Proving Temple's hypothesis for ¹Σ⁺, ³Σ⁺ and ³Π in two electrons on charges 5/4 and 1 at R = 4 bohr

Two electrons move in the continuum around fixed point charges: X(1) and X(2) are a distance R apart, where R = 4. In atomic units Ĥ = h₁ + h₂ + 1/r₁₂, with h = −∇²/2 − (5/4)/r_X(1) − 1/r_X(2). Energies omit the Coulomb energy among the centres, (5/4)/4 = 0.3125. The point group is C∞v, of whose rotations about the z axis only multiples of 45° are used to sort the states. In each of the sectors ¹Σ⁺ (totally symmetric), ³Σ⁺ and ³Π (transforming like x), the levels are E₀ ≤ E₁ ≤ …, with each multiplet counted once. How much repulsion must a bound on E₁ keep for Temple's inequality to bound E₀?

Bounds are rounded outwards (lower ones and ρ down, upper ones up). Gaps and widths come from the printed numbers, and the gaps are rounded up.

For a normalized ψ of K symmetrized correlated Gaussians, λ = ⟨Ĥ⟩ is an upper bound and r = (Ĥ − λ)ψ is the residual. If λ < ρ ≤ E₁, then (Ĥ − E₀)(Ĥ − ρ) ≥ 0, which gives Temple's E₀ ≥ λ − ‖r‖²/(ρ − λ). Even with half its kinetic energy, h is certified to stay above −1.96. So with T the electrons' kinetic energy and any s > 0, Ĥ + c ≥ (T + s)/2 for c = 3.92 + s/2. Dividing the product by Ĥ + c discounts the residual's short wavelengths, and gives the weighted bound E₀ ≥ λ − μ(ρ + c)/(ρ − λ) for a certified μ ≥ 2⟨r|(T + s)⁻¹|r⟩. Both norms are rounded up far enough to cover the rounding of λ.

The states of h below −0.125 are counted by the eigenvalues above 1 of its Birman–Schwinger kernel. Expanding that in 1300 Sturmians, with a bound on the rest, shows that eigenvalue number 30 is at most 0.979, so there are only 29: 9×σ + 6×π + 3×δ + φ. Gaussian orbitals |i⟩ approximate those, and 4×σ + 2×π more, marked °, allow for correlation. Bounds on their residuals prove h ≥ Σ eᵢ|i⟩⟨i| − 0.125(1 − P), where P projects on all 37. These are the main ones used below, with their radius about the centre of charge, their mean inverse distance from each kind of centre (which shows where they sit) and their e:

orbital | √⟨r²⟩ | ⟨1/r_X(1)⟩ | ⟨1/r_X(2)⟩ | e
1σ | 2.16 | 1.21 | 0.28 | −1.0388
2σ | 2.64 | 0.32 | 0.99 | −0.8053
1π | 3.66 | 0.33 | 0.28 | −0.4282
3σ | 3.55 | 0.38 | 0.39 | −0.3764
4σ | 5.1 | 0.33 | 0.19 | −0.3592
5σ | 6.0 | 0.20 | 0.28 | −0.2983
2π | 4.9 | 0.25 | 0.26 | −0.2916
3π | 7.8 | 0.17 | 0.16 | −0.2166
6σ | 8.1 | 0.18 | 0.19 | −0.1923
7σ | 9.6 | 0.16 | 0.12 | −0.1880
8σ | 7.6 | 0.16 | 0.17 | −0.1709
4π | 8.0 | 0.15 | 0.15 | −0.1659
5π | 9.9 | 0.14 | 0.14 | −0.1605
6π | 13 | 0.11 | 0.10 | −0.1303
11σ° | 5.3 | 0.77 | 0.49 | −0.0777
13σ° | 4.4 | 0.71 | 0.74 | −0.0141

Without repulsion a configuration has its bare energy, the sum of its e. A state with an electron outside P is only known to lie above −1.0388 − 0.125 = −1.1638, a ceiling on every bound from these orbitals. Bazley's projection restores part of the repulsion: by Cauchy–Schwarz, 1/r₁₂ is at least the operator that is (Q r₁₂ Q)⁻¹ on a set Q of configurations and 0 elsewhere, so that replacement lowers every level. A bound is set either by an eigenvalue of the matrix inside Q or by something left outside. Q starts from the lowest two configurations. Each later step adds the lowest one outside if that holds the bound down, and otherwise the one that gains most at that step. The first few give a certificate: with their bare energies D on a diagonal and a rounded matrix M ≥ Q r₁₂ Q, completing squares in D + M⁻¹ − x leaves as many negative ones as there are eigenvalues below x. That is done with the exact M⁻¹ and shown rounded, without terms under 0.0005, and rounding M and x can leave it a little below the table's row for the same configurations. The conclusions use each table's last row, and not these short certificates. Each table also shows how far below λ the two bounds on E₀ fall with that ρ, rounded up.

¹Σ⁺ has 13·14/2 (σ⊗σ) + 8·9/2 (π⊗π) + 3·4/2 (δ⊗δ) + 1·2/2 (φ⊗φ) = 134 configurations. With K = 256 (18 s), λ = −1.60966448, ‖r‖² = 0.00903, s = 1, c = 4.42 and μ = 4.27×10⁻⁷.

added to Q | its bare energy | ρ set by | ρ | ρ − λ | Temple gap | weighted gap
nothing |  | 1σ 2σ | −1.845 | −0.23533552 | no bound | no bound
(1σ)² | −1.0388 − 1.0388 = −2.0776 | (2σ)² | −1.611 | −0.00133552 | no bound | no bound
1σ 2σ | −1.0388 − 0.8053 = −1.8441 | (2σ)² | −1.611 | −0.00133552 | no bound | no bound
(2σ)² | −0.8053 − 0.8053 = −1.6106 | Q's matrix | −1.460 | 0.14966448 | 0.0604 | 0.00000845
1σ 11σ° | −1.0388 − 0.0777 = −1.1165 | Q's matrix | −1.457 | 0.15266448 | 0.0592 | 0.00000829
1σ 13σ° | −1.0388 − 0.0141 = −1.0529 | Q's matrix | −1.454 | 0.15566448 | 0.0581 | 0.00000814
1σ 5σ | −1.0388 − 0.2983 = −1.3371 | Q's matrix | −1.452 | 0.15766448 | 0.0573 | 0.00000804
all 134 |  | Q's matrix | −1.424 | 0.18566448 | 0.0487 | 0.00000690

In this order it takes three configurations to lift ρ above λ. For the first three, with x = −1.46:

rows of M | rows of M⁻¹, to four decimals | diagonal of D + M⁻¹ − x
1.867  −0.547  0.177 | 0.5605  0.0773  −0.0234 | −0.0571
−0.547  3.792  −0.580 | 0.0773  0.2848  0.0651 | −0.0993
0.177  −0.580  2.327 | −0.0234  0.0651  0.4477 | 0.2971

The quadratic form is about 0.297(v₃ − 0.079v₁ + 0.219v₂)² − 0.114(v₂ − 0.726v₁)² + 0.0008v₁². Outside Q nothing is below 1σ 3σ at −1.4152, so E₁ ≥ −1.46.

³Σ⁺ has 13·12/2 (σ⊗σ) + 8·7/2 (π⊗π) + 3·2/2 (δ⊗δ) = 109 configurations. With K = 256 (20 s), λ = −1.58884769, ‖r‖² = 0.00899, s = 1, c = 4.42 and μ = 2.54×10⁻⁷.

added to Q | its bare energy | ρ set by | ρ | ρ − λ | Temple gap | weighted gap
nothing |  | 1σ 3σ | −1.416 | 0.17284769 | 0.0521 | 0.00000442
1σ 2σ | −1.0388 − 0.8053 = −1.8441 | 1σ 3σ | −1.416 | 0.17284769 | 0.0521 | 0.00000442
1σ 3σ | −1.0388 − 0.3764 = −1.4152 | 1σ 4σ | −1.398 | 0.19084769 | 0.0472 | 0.00000403
1σ 4σ | −1.0388 − 0.3592 = −1.3980 | 1σ 5σ | −1.338 | 0.25084769 | 0.0359 | 0.00000313
1σ 5σ | −1.0388 − 0.2983 = −1.3371 | 1σ 6σ | −1.232 | 0.35684769 | 0.0252 | 0.00000227
1σ 6σ | −1.0388 − 0.1923 = −1.2311 | 1σ 7σ | −1.227 | 0.36184769 | 0.0249 | 0.00000225
1σ 7σ | −1.0388 − 0.1880 = −1.2268 | 1σ 8σ | −1.210 | 0.37884769 | 0.0238 | 0.00000216
all 109 |  | Q's matrix | −1.200 | 0.38884769 | 0.0232 | 0.00000211

Dropping the repulsion already gives ρ > λ. For the first three, with x = −1.184:

rows of M | rows of M⁻¹, to four decimals | diagonal of D + M⁻¹ − x
4.16  −0.45  −0.18 | 0.2439  0.0282  0.0107 | −0.4162
−0.45  3.96  −0.17 | 0.0282  0.2562  0.0106 | 0.0250
−0.18  −0.17  4.57 | 0.0107  0.0106  0.2196 | 0.0056

The quadratic form is about −0.416(v₁ − 0.068v₂ − 0.026v₃)² + 0.0269(v₂ + 0.422v₃)² + 0.0011v₃². Outside Q nothing is below 1σ 5σ at −1.3371, so E₁ ≥ −1.3371.

³Π has 13·8 (σ⊗π) + 8·3 (π⊗δ) + 3·1 (δ⊗φ) = 131 configurations. With K = 256 (27 s), λ = −1.215158, ‖r‖² = 0.0127, s = 1, c = 4.42 and μ = 2.56×10⁻⁶. This ψ also reaches ³Φ, which Bazley's bound puts above −1.1638.

added to Q | its bare energy | ρ set by | ρ | ρ − λ | Temple gap | weighted gap
nothing |  | 1σ 2π | −1.331 | −0.115842 | no bound | no bound
1σ 1π | −1.0388 − 0.4282 = −1.4670 | 1σ 3π | −1.256 | −0.040842 | no bound | no bound
1σ 2π | −1.0388 − 0.2916 = −1.3304 | 2σ 1π | −1.234 | −0.018842 | no bound | no bound
1σ 3π | −1.0388 − 0.2166 = −1.2554 | Q's matrix | −1.223 | −0.007842 | no bound | no bound
2σ 1π | −0.8053 − 0.4282 = −1.2335 | 1σ 4π | −1.205 | 0.010158 | 1.26 | 0.000811
1σ 4π | −1.0388 − 0.1659 = −1.2047 | 1σ 5π | −1.200 | 0.015158 | 0.838 | 0.000544
1σ 5π | −1.0388 − 0.1605 = −1.1993 | 1σ 6π | −1.170 | 0.045158 | 0.282 | 0.000185
all 131 |  | ceiling | −1.164 | 0.051158 | 0.249 | 0.000163

In this order it takes four configurations to lift ρ above λ. For the first four, with x = −1.125:

rows of M | rows of M⁻¹, to four decimals | diagonal of D + M⁻¹ − x
3.96  −0.66  −0.90  −0.11 | 0.2651  0.0323  0.0306  0.0082 | −0.0769
−0.66  5.17  0.32  −0.21 | 0.0323  0.1982  −0.0046  0.0102 | −0.0072
−0.90  0.32  7.45  −0.01 | 0.0306  −0.0046  0.1381  0.0009 | 0.0077
−0.11  −0.21  −0.01  4.42 | 0.0082  0.0102  0.0009  0.2269 | 0.1184

The quadratic form is about 0.118(v₄ + 0.069v₁ + 0.086v₂ + 0.007v₃)² − 0.0775(v₁ − 0.408v₂ − 0.395v₃)² + 0.0198(v₃ + 0.393v₂)² + 0.0018v₂². Outside Q nothing is below 1σ 4π at −1.2047, so E₁ ≥ −1.2047.

Below, E₀ is enclosed by λ and the smallest gap. Separate Ritz calculations bound E₁ from above. The width of E₀'s enclosure is given relative to the ionization energy (the ion's ground energy, from a separate trial function, less this level's upper bound: −1.038 + 1.609 = 0.571 for ¹Σ⁺, −1.038 + 1.588 = 0.550 for ³Σ⁺, −1.038 + 1.215 = 0.177 for ³Π).

sector | leading configurations of E₀ → E₁ (uncertified) | E₀ | width | E₁ | E₁ − E₀
¹Σ⁺ | 1σ 2σ (70%) → (1σ)² (58%) | [−1.60967138, −1.60966448] | 0.0012% | [−1.424, −1.396] | [0.185, 0.214]
³Σ⁺ | 1σ 2σ (98%) → 1σ 5σ (48%) | [−1.58884980, −1.58884769] | 0.00038% | [−1.2, −1.197] | [0.388, 0.392]
³Π | 1σ 1π (75%) → not identified | [−1.215321, −1.215158] | 0.092% | [−1.164, −1.130] | [0.051, 0.086]

The second Ritz value of ψ's Gaussians, −1.190 in ³Σ⁺ and −1.127 in ³Π, is above E₁ and would be a false ρ. The lowest triplet is ³Σ⁺, as the same methods give ³Π ≥ −1.215321 and at least −1.1638 in every other sector.